How low can the energy of C₆F₆ go?

90 nonrelativistic electrons move in the continuum among 12 fixed point nuclei: six of charge 9 and six of charge 6. All Coulomb terms are included. E is the infimum of the ground-state energy, in hartrees, over all positions of the nuclei at which balls around them don't overlap, of radius 1 bohr for F and 1 bohr for C. Bound it by hand.

Final and intermediate bounds are rounded outwards (lower ones down, upper ones up), with the constant K rounded down. Gaps come from the printed bounds.

1. The united atom. Drop every repulsion, and give a nucleus of charge Z the share Z/90 of the kinetic energy. The Hamiltonian becomes an average of bare atoms of charge 90, whose shells fill as 2, 8, 18, 32, 30:
E ≥ −4050·(2 + 8/4 + 18/9 + 32/16 + 30/25) = −37260.

2. The nearest nucleus. The potential is linear in each nuclear charge, so at worst each is 0 or 9. By Baxter's inequality the whole potential energy is at least −Σ 19/dᵢ, where dᵢ is electron i's distance from the nearest nucleus. The kinetic energy at density ρ is at least K∫ρ^(5/3) (Lieb–Thirring), with K = 2.23 (Frank, Hundertmark, Jex and Nam), and Kρ^(5/3) − Wρ ≥ −cW₊^(5/2) with c = 0.4(0.6/K)^(3/2). Here c ≤ 0.0559. For W = 19/d − 19/0.4, ∫W₊^(5/2) ≤ 12·(5π²/4)·19^(5/2)·√0.4 ≤ 147400, so
E ≥ −0.0559·147400 − 90·19/0.4 ≥ −12515.

3. Neutral balls. By Lieb and Oxford, Σ 1/rᵢⱼ averages at least the Hartree energy D less 1.68∫ρ^(4/3). Since 1.68ρ^(4/3) ≤ 0.28ρ^(5/3) + 0.84²ρ/0.28, that costs 0.84²·90/0.28 = 226.8 and leaves K = 1.95, with c ≤ 0.0683. Replace D by its tangent at a set of spherical clouds, each of which screens one nucleus to W = Z(1 − r/R)²/r within a radius R that fits in its ball. By Newton's theorem the clouds' mutual energy cancels the nuclear repulsion. Each cloud's own energy is 2Z²/(3R), and ∫W^(5/2) = (2048π/693)Z^(5/2)√R.
F, with R = 0.79: 2·9²/(3·0.79) + 0.0683·(2048π/693)·9^(5/2)·√0.79 ≤ 205.4
C, with R = 0.9: 2·6²/(3·0.9) + 0.0683·(2048π/693)·6^(5/2)·√0.9 ≤ 79.72
So E ≥ −6·205.4 − 6·79.72 − 226.8 ≥ −1938.

4. Separate atoms as the trial state. For this bound, take the fillings 1s² 2p⁶ 2s¹ and 1s² 2p⁴, which needn't be the atom's own. Average over determinants and drop exchange. By Newton's theorem each pair repels by at most ⟨1/r⟩ of its later member, so each subshell sees a point charge Z* and can be hydrogenic. Within a nodeless one there is a further factor 1 − C(4n, 2n)/16ⁿ, at most 5/8 for 1s and 0.73 for 2p. Some combination of hydrogenic 1s and 2s is orthogonal to the 1s already chosen, and serves as 2s with energy at most −Z*²/8.
F 1s²: Z* = 9 − 5/16 = 8.6875, energy −2·8.6875²/2 ≤ −75.47
F 2p⁶: Z* = 9 − 2 − 2.5·0.73 = 5.175, energy −6·5.175²/8 ≤ −20.08
F 2s¹: Z* = 9 − 8 = 1, energy −1²/8 ≤ −0.12
C 1s²: Z* = 6 − 5/16 = 5.6875, energy −2·5.6875²/2 ≤ −32.34
C 2p⁴: Z* = 6 − 2 − 1.5·0.73 = 2.905, energy −4·2.905²/8 ≤ −4.21
Adding the atoms, E ≤ −6·95.67 − 6·36.55 ≤ −793.

Result: −1938 ≤ E ≤ −793. Relative to the trial state's total binding, 793, the gaps are 4599% (united atom), 1478% (Baxter and Lieb–Thirring) and 144% (neutral balls).